An infinite octahedral (1T) layer of BeBr₂, with a cell of 6.5 bohr and model ions

The sheet has two axes of 6.5 bohr at 120°, and each cell holds Be at (0, 0, 0) and Br at ±(1/3, 2/3, 2.45), given as two fractions of those axes and a height z in bohr. The atoms are clamped model ions, with Z = 2, r_c = 1 for Be, and Z = 7, r_c = 0.8 for Br. They repel as point charges, and attract an electron by −Z[erf(2r/r_c + 2) + erf(2r/r_c − 2)]/2r. Electrons, N = 16 per cell, move in all of three-dimensional space with kinetic energy p²/2 and repulsion 1/r (atomic units). Bound the ground-state energy per cell, e, in the limit of large periodic supercells. Then do the same for a second geometry (sheet of corner-sharing squares), with N = 16. That sheet has two perpendicular axes of 8.4 bohr, and each cell holds Be at (0, 0, 0) and Br at (1/2, 0, 0), (0, 1/2, 0), given as two fractions of those axes and a height z in bohr.

Bounds are rounded outwards (lower ones down, upper ones up). Gaps, percentages and bounds on energy differences come from the printed numbers.

From below. Replace the repulsion by erf(r/s)/r with s = 1.4, which is smaller and has a positive Fourier transform. Its energy then lies above its tangent at any reference charge (Onsager). Neutralize each ion by Gaussian clouds ∝ exp(−r²/w²), with the charges Be 2 (w = 2.5); Br 7 (w = 1.6). The electrons become independent, and a cloud of charge q adds q erf(r/√(w² + s²))/r to its ion's potential, which makes it short-ranged:

r | 0.4 | 0.8 | 2 | 3 | 4
Be | 0.56 | 0.053 | −0.32 | −0.092 | −0.024
Br | 2.3 | −0.83 | −0.64 | −0.11 | −0.014

The constants per cell are −N/(s√π) = −6.448 for the electrons' self-energy, −21.373 for the clouds', and 1.088 from the leftover repulsions Σqq′ erfc(d/√(w² + w′² + s²))/d between sites at distance d. They come from these pairs, at unrounded d:

pair | d | number per cell | energy
Be–Br | 4.482 | 6 | 1.002
Br–Br | 6.172 | 3 | 0.025
Be–Be | 6.500 | 3 | 0.029
Br–Br | 6.500 | 6 | 0.025
Be–Br | 7.895 | 6 | 0.007
others | – | – | 0.0002

Neumann walls can only lower the levels, so cut space at a centred slab of thickness 14. Outside it the potential exceeds −0.0040, so nothing there lies below the Fermi level, −0.157. Each screened ion's potential is negative from the walls on, so adding its mirror images lowers the potential inside and makes it periodic. Those bands are certified with 1917 cosine and plane waves, where a Schur complement for the others costs 0.011, and on 81 k-points, where concavity in k costs 0.041. With both allowances they sum to at least −5.677, and the occupied ones, with all but the farthest waves' part of that complement, are:

band | near k = 0 | sampled range | electrons | energy
1 | −0.755 | −0.755 to −0.707 | 2 | −1.455
2 | −0.716 | −0.716 to −0.704 | 2 | −1.412
3 | −0.303 | −0.337 to −0.298 | 2 | −0.633
4 | −0.186 | −0.298 to −0.186 | 2 | −0.545
5 | −0.173 | −0.282 to −0.173 | 2 | −0.467
6 | −0.173 | −0.245 to −0.173 | 2 | −0.417
7 | −0.157 | −0.201 to −0.157 | 2 | −0.364
8 | −0.157 | −0.184 to −0.157 | 2 | −0.340
The energies total −5.633. Concavity, the farthest waves and rounding take off another 0.044.

From above. Take Bloch orbitals that vanish on the walls (1808 waves, periodic parts frozen around each of 25 k-points). Confining the electric field to the slab can only raise its energy (Thomson), which bounds the electrostatics by an Ewald sum over mirror images, whose cores only repel. The freezing damps exchange at separation r by no more than a factor 1 − (r/15)², and what lies beyond is negative and dropped.

trial state | kinetic | ions and Hartree ≤ | exchange ≤ | e ≤ | time
unpolarized | 9.383 | −31.477 | −5.236 | −27.33 | 43 s

The lower bound depends on the clouds as follows, each with its own s. The sums list the three constants in the order above, and gaps are relative to the trial state's exchange energy.

clouds | s | constants + bands | e ≥ | gap to −27.33, over 5.236 | time
points (w = 0) | 2.2 | −4.103 − 26.158 + 0.077 − 5.873 | −36.06 | 167% | 25 s
Be 2 (w = 2.5); Br 7 (w = 1.6) | 1.4 | −6.448 − 21.373 + 1.088 − 5.677 | −32.41 | 97% | 21 s

At fixed clouds, s trades two losses, measured here in the best trial state: the dropped repulsion erfc(r/s)/r, mirror images included, and the energy of the density's fluctuations about its mean.

s | dropped repulsion | fluctuations | constants + bands | e ≥
0.63 | 0.459 | 9.49 | −14.329 − 24.168 + 0.719 − 1.258 | −39.04
0.98 | 1.12 | 4.80 | −9.211 − 23.038 + 0.843 − 2.366 | −33.78
1.4 | 2.27 | 2.57 | −6.448 − 21.373 + 1.088 − 5.677 | −32.41
1.8 | 3.68 | 1.59 | −5.015 − 19.691 + 1.452 − 9.827 | −33.09
2.1 | 4.90 | 1.17 | −4.299 − 18.459 + 1.838 − 13.205 | −34.13

The walls can also be moved in. The spreads are the electrons' uncertified rms z.

slab | potential outside ≥ | e ≥ (Neumann) | spread | e ≤ (Dirichlet) | spread
10 | −0.26 | −33.07 | some at the floor | −26.80 | 2.49
12 | −0.038 | −32.46 | 2.64 | −27.26 | 2.58
14 | −0.0040 | −32.41 | 2.62 | −27.33 | 2.62

So −32.41 ≤ e ≤ −27.33, a gap of 0.318 per electron. Per cell it is 97% of the trial exchange energy and 19% of the upper bound's size. Narrowing the slab to 10 costs 0.66 below and 0.53 above, and there the proved floor outside, which is not sharp, limits the Fermi level. At s = 1.4 the two losses make up 44.7% and 50.6% of the gap, and the band sum's allowances 1.0%, which leaves 3.7% for the rest.

The second sheet. With s = 1.4 and the clouds Be 2 (w = 2.7); Br 7 (w = 1.6), the pair terms include 1.119 from 4 Be–Br at 4.200, 0.053 from 4 Br–Br at 5.940, 0.003 from 2 Be–Be at 8.400 and 0.001 from 8 Be–Br at 9.391. In a slab of 12, the floor outside is −0.0020 and the bands fill to −0.120:

band | parity | near k = 0 | sampled range | electrons | energy
1 | even in z | −0.749 | −0.749 to −0.725 | 2 | −1.471
2 | even in z | −0.700 | −0.721 to −0.700 | 2 | −1.427
3 | even in z | −0.318 | −0.393 to −0.318 | 2 | −0.696
4 | even in z | −0.305 | −0.305 to −0.254 | 2 | −0.552
5 | even in z | −0.176 | −0.239 to −0.176 | 2 | −0.429
6 | odd in z | −0.236 | −0.236 to −0.203 | 2 | −0.436
7 | odd in z | −0.173 | −0.198 to −0.173 | 2 | −0.378
8 | even in z | −0.157 | −0.183 to −0.120 | 2 | −0.313
The energies total −5.702. Concavity, the farthest waves and rounding take off another 0.064.

trial state | kinetic | ions and Hartree ≤ | exchange ≤ | e ≤ | time
unpolarized | 9.326 | −31.434 | −5.225 | −27.33 | 14 s

clouds | s | constants + bands | e ≥ | gap to −27.33, over 5.225 | time
points (w = 0) | 2.2 | −4.103 − 26.158 + 0.097 − 5.874 | −36.04 | 167% | 3 s
Be 2 (w = 2.7); Br 7 (w = 1.6) | 1.4 | −6.448 − 21.334 + 1.176 − 5.766 | −32.38 | 97% | 3 s

s | dropped repulsion | fluctuations | constants + bands | e ≥
0.63 | 0.456 | 9.50 | −14.329 − 24.123 + 0.861 − 1.374 | −38.97
0.98 | 1.11 | 4.81 | −9.211 − 22.995 + 0.969 − 2.499 | −33.74
1.4 | 2.24 | 2.57 | −6.448 − 21.334 + 1.176 − 5.766 | −32.38
1.8 | 3.59 | 1.59 | −5.015 − 19.657 + 1.472 − 9.843 | −33.05
2.1 | 4.73 | 1.16 | −4.299 − 18.428 + 1.772 − 13.113 | −34.07

slab | potential outside ≥ | e ≥ (Neumann) | spread | e ≤ (Dirichlet) | spread
7 | −0.14 | −32.54 | some at the floor | −27.10 | 1.14
10 | −0.011 | −32.39 | 1.22 | −27.32 | 1.24
12 | −0.0020 | −32.38 | 1.21 | −27.33 | 1.26

So −32.38 ≤ e ≤ −27.33, a gap of 0.316 per electron. Per formula unit, the second energy minus the first lies between −5.05 and 5.08, and the upper bounds agree to these digits.